Completing the square for LiHeH₄⁸⁺ as a square umbrella

Nucleus 1 (charge 2) is at (0,0,0); nuclei 2–5 (charge 1) are at height z = −0.48, 0.56 from the z axis, at azimuths 0°, 90°, 180° and 270°; nucleus 6 (charge 3) is at (0,0,0.64). They are held fixed. An electron in ℝ³, at distances r₁, …, r₆ from them, has H = −½Δ − 2/r₁ − 1/r₂ − 1/r₃ − 1/r₄ − 1/r₅ − 3/r₆ in atomic units. We bound its ground energy E from below by an inequality that holds point by point.

Bounds are rounded outwards (lower ones down, upper ones up), and the proved floor on W also leaves a small margin. Gaps, and the percentages of them closed, come from the printed numbers.

For any real vector field F, ‖∇ψ + Fψ‖² ≥ 0 shows that E is at least the infimum of W = V + ½div F − ½|F|², V being H's potential. With unit vectors uᵢ pointing away from the nuclei, div uᵢ = 2/rᵢ. So F = 2u₁ + u₂ + u₃ + u₄ + u₅ + 3u₆ cancels V exactly, but reaches |F| = 9 far away and proves only E ≥ −40.5.

The point group C₄v makes the sites within {2–5} equivalent. The distances are
site | to 1 | to 2 | to 3 | to 4 | to 5 | to 6
1 | 0 | 0.738 | 0.738 | 0.738 | 0.738 | 0.64
2 | 0.738 | 0 | 0.792 | 1.12 | 0.792 | 1.25
6 | 0.64 | 1.25 | 1.25 | 1.25 | 1.25 | 0

Keep those cusps but let F = Σ fᵢuᵢ weaken with tᵢ = rᵢ/(rᵢ + 0.8). Then V + ½div F = Σ [(fᵢ − Zᵢ)/rᵢ + ½uᵢ·∇fᵢ], Zᵢ being the charges. Tuning the coefficients, and then searching among round ones nearby, gives
f₁ = 2 − 4.5t₁ − 2t₁² + t₁(t₂+t₃+t₄+t₅) + 1.5t₁t₆,
f₂ = 1 − 1.5t₂ − 3t₂² − 0.5t₂t₁ + 1.5t₂(t₃+t₅) + 1.5t₂t₆,
f₆ = 3 − 2t₆ − 3.5t₆² + 2t₆t₁ + 0.5t₆(t₂+t₃+t₄+t₅),
and the others by symmetry. Far away every t is 1, so Σ fᵢ = 1 + 4×0.5 + 1.5 = 4.5 and W = −10.125. At some nearer points, in floating point, with W from the two rounded columns before it:
point | all tᵢ | all fᵢ | V + ½div F | ½F² | W
centroid | 0.21 0.44 0.44 0.44 0.44 0.52 | 1.49 0.64 0.64 0.64 0.64 1.70 | −9.196 | 2.211 | −11.407
midway 1–6 | 0.29 0.55 0.55 0.55 0.55 0.29 | 1.30 0.33 0.33 0.33 0.33 2.62 | −10.106 | 0.026 | −10.132
midway 1–2 | 0.32 0.32 0.46 0.52 0.46 0.54 | 1.19 0.86 0.56 0.45 0.56 1.73 | −8.772 | 2.287 | −11.059
midway 2–3 | 0.44 0.33 0.33 0.53 0.53 0.60 | 0.79 0.82 0.82 0.41 0.41 1.59 | −7.639 | 3.797 | −11.436
midway 2–4 | 0.38 0.41 0.41 0.41 0.41 0.58 | 0.98 0.67 0.67 0.67 0.67 1.56 | −8.570 | 3.219 | −11.789
At a nucleus W stays finite, but can depend on the direction of approach: −11.99 ± 0.38 at 1, −9.66 ± 1.67 at 2 and −11.42 ± 0.94 at 6. The lowest value that a search finds is −12.564, at the distances 0.66, 1.3, 1.1, 1.1, 1.3, 0.45 from the nuclei. Points prove nothing between them, so interval arithmetic covers space, up to symmetry, with about 30000 boxes, and proves W ≥ −12.58 in all of them and beyond. Hence E ≥ −12.58.

W is concave in the coefficients, so tuning them is a convex problem. The proved floors below come from unrounded coefficients, tuned with a penalty on their size and a margin far away to spare boxes; the last column is the optimum without those, on sample points and uncertified. If ten million boxes give no proof, the penalty is raised, and the table counts only the last try. Gaps are measured from the top of −11.905 ≤ E ≤ −11.891, which 16 Sturmian shells give in 1.9 s.
terms in fᵢ | coefficients | E ≥ | gap/(−E) | boxes | time | optimum
tᵢ | 3 | −17.4 | 46% | 3000 | 0.5 s | −17.3
up to tᵢ² | 6 | −13.4 | 13% | 100000 | 0.8 s | −13.3
up to tᵢ⁴ | 12 | −13.1 | 10% | 4000000 | 11 s | −13.0
up to tᵢ², tᵢtⱼ | 14 | −12.2 | 2.6% | 400000 | 4.7 s | −12.17
up to tᵢ³, tᵢtⱼ | 17 | −12.03 | 1.2% | 2000000 | 14 s | −12.03
up to tᵢ⁴, tᵢtⱼ, tᵢ²tⱼ, tᵢtⱼ² | 36 | −11.976 | 0.71% | 3000000 | 27 s | −11.918

From the optimum −13.3, two more powers of tᵢ close 21% of the gap, and the products tᵢtⱼ instead close 80%. Leaving out one product and its symmetric partners lowers the optimum −12.17 to −12.44 for t₁t₆ (0.64 apart), −12.35 for t₂t₆ (1.25 apart) and −12.24 for t₁t₂ (0.738 apart), but widens the fourth row's optimal gap by under a fifth for t₂t₃ (0.792 apart) or t₂t₄ (1.12 apart).